The order of the levels of a power plus a logarithm

In the continuum in three dimensions, H = −∇² + V(r) (ħ = 1, mass ½), with V(r) = r² + 0.2 ln r. A level's label starts with its number of radial nodes plus one. In what order do the lowest levels come, and how short a proof does each step have?

Bounds are rounded outwards (lower ones down, upper ones up), and each staircase's heights away from the curve that it bounds, sometimes with an extra margin. Gaps between levels come from the printed numbers.

At a fixed energy ε, w = √r times the radial function obeys w″ = Qw in the variable ln r, with Q = (ℓ + ½)² + r²(V − ε). By Sturm's theorem its zeros count the sector's levels below ε, and raising Q can only remove zeros. So a staircase above Q can prove that one level is below ε, and a staircase below Q that the next is above. The table lists consecutive levels from a validated integration, with the running number of states, not counting spin. It then gives the uncertified kinetic energy, the gap to the next level, between the middles of their intervals and relative to the lower one's kinetic energy, a separating ε, and the fewest steps found for the two staircases, with at most 60 each and round radii.

level | E between | states | ⟨T⟩ | gap | ε | steps
1s | 3.001 and 3.002 | 1 | 1.55 | 133% | 4 | 7 + 3
1p | 5.069 and 5.070 | 4 | 2.55 | 78% | 5.7 | 11 + 7
2s | 7.0696 and 7.0697 | 5 | 3.55 | 1.1% | – | none found
1d | 7.1095 and 7.1096 | 10 | 3.55 | 56% | 8.1 | 7 + 10
2p | 9.1097 and 9.1098 | 13 | 4.55 | 0.63% | – | none found
1f | 9.1383 and 9.1384 | 20 | 4.55 | 43% | 9.7 | 12 + 13
3s | 11.1099 and 11.1100 | 21 | 5.55 | 0.51% | – | none found
2d | 11.1383 and 11.1384 | 26 | 5.55 | 0.40% | – | none found
1g | 11.1606 and 11.1607 | 35 | 5.55 | – | – | –

Three of these pairs of staircases are written out below. On a step of height ±k², let a be k times its length in ln r. Then y = w′/w becomes k(y + k tanh a)/(k + y tanh a) for +k², and k(y − k tan a)/(k + y tan a) for −k². A finite first step starts w at y = k, and the last step adds a zero if it's entered with y < −k. A wall is an infinitely high step, which starts w at zero or ends the count. Each row gives the radius where a step ends, its height (proved in interval arithmetic), a, the new y and the zeros so far. The proof itself uses unrounded a and y.

For 1p < 5.7, Q = 2.25 − 5.7r² + r⁴ + 0.2r² ln r, and a staircase above Q must give at least one zero:
r | height | a | y | zeros
0.54 | 2.26 | – | 1.503 | 0
0.76 | 0.64 | 0.2734 | 1.143 | 0
0.96 | −0.74 | 0.2010 | 0.7619 | 0
1.15 | −2.16 | 0.2654 | 0.3177 | 0
1.35 | −3.5 | 0.3000 | −0.2480 | 0
1.9 | −4.7 | 0.7409 | −2.492 | 0
2.1 | −2.78 | 0.1669 | −3.705 | 0
2.35 | 2.22 | 0.1676 | −5.890 | 0
2.65 | 12.91 | 0.4317 | −13.29 | 0
3.4 | 72.83 | 2.127 | 9.725 | 1
∞ | wall | – | – | 1

For 2s > 5.7, Q = 0.25 − 5.7r² + r⁴ + 0.2r² ln r, and a staircase below Q must give at most one zero:
r | height | a | y | zeros
0.16 | 0.09 | – | 0.3000 | 0
0.35 | −0.46 | 0.5309 | −0.07796 | 0
0.53 | −1.31 | 0.4749 | −0.6906 | 0
0.78 | −2.88 | 0.6558 | −2.906 | 0
2.35 | −7.59 | 3.038 | −2.363 | 1
2.8 | 0.21 | 0.08029 | −3.963 | 1
∞ | 18.64 | – | k ≈ 4.317 | 1

For 1d < 8.1, Q = 6.25 − 8.1r² + r⁴ + 0.2r² ln r, and a staircase above Q must give at least one zero:
r | height | a | y | zeros
0.96 | 6.26 | – | 2.502 | 0
1.3 | −0.37 | 0.1844 | 1.352 | 0
1.6 | −4.49 | 0.4400 | 0.2723 | 0
2.3 | −7.69 | 1.006 | −3.556 | 0
2.7 | 1.8 | 0.2151 | −7.463 | 0
3.3 | 39.24 | 1.257 | 164.9 | 1
∞ | wall | – | – | 1

For 2p > 8.1, Q = 2.25 − 8.1r² + r⁴ + 0.2r² ln r, and a staircase below Q must give at most one zero:
r | height | a | y | zeros
0.39 | 1 | – | 1.000 | 0
0.59 | −0.5 | 0.2927 | 0.5517 | 0
0.74 | −2 | 0.3204 | 0.07306 | 0
0.9 | −3.7 | 0.3765 | −0.6773 | 0
1.05 | −5.5 | 0.3615 | −1.756 | 0
1.25 | −7.9 | 0.4901 | −4.882 | 0
2.55 | −13.7 | 2.639 | −1.650 | 1
2.9 | −7 | 0.3403 | −3.320 | 1
3.4 | 6.6 | 0.4086 | −4.656 | 1
∞ | 45 | – | k ≈ 6.708 | 1

For 1f < 9.7, Q = 12.25 − 9.7r² + r⁴ + 0.2r² ln r, and a staircase above Q must give at least one zero:
r | height | a | y | zeros
0.93 | 12.3 | – | 3.507 | 0
1.2 | 4.6 | 0.5467 | 2.522 | 0
1.4 | 0.5 | 0.1090 | 1.873 | 0
1.55 | −2.7 | 0.1672 | 1.338 | 0
1.7 | −5 | 0.2066 | 0.7728 | 0
1.85 | −7.1 | 0.2253 | 0.1519 | 0
2.45 | −8.8 | 0.8333 | −2.947 | 0
2.7 | −3.8 | 0.1894 | −4.676 | 0
2.95 | 5.5 | 0.2077 | −7.090 | 0
3.3 | 27.9 | 0.5922 | −14.94 | 0
4.1 | 136.6 | 2.537 | 12.95 | 1
∞ | wall | – | – | 1

For 3s > 9.7, Q = 0.25 − 9.7r² + r⁴ + 0.2r² ln r, and a staircase below Q must give at most two zeros:
r | height | a | y | zeros
0.12 | 0.1 | – | 0.3162 | 0
0.21 | −0.2 | 0.2503 | 0.1710 | 0
0.31 | −0.7 | 0.3258 | −0.1045 | 0
0.41 | −1.4 | 0.3308 | −0.5268 | 0
0.54 | −2.6 | 0.4441 | −1.532 | 0
0.71 | −4.5 | 0.5806 | −5.557 | 0
1.25 | −12.4 | 1.992 | 0.5100 | 1
1.5 | −16.4 | 0.7383 | −2.849 | 1
2.7 | −22.6 | 2.794 | −0.9271 | 2
2.95 | −15.9 | 0.3531 | −2.621 | 2
3.2 | −6.6 | 0.2090 | −4.040 | 2
3.6 | 8.1 | 0.3352 | −5.767 | 2
∞ | 45.8 | – | k ≈ 6.768 | 2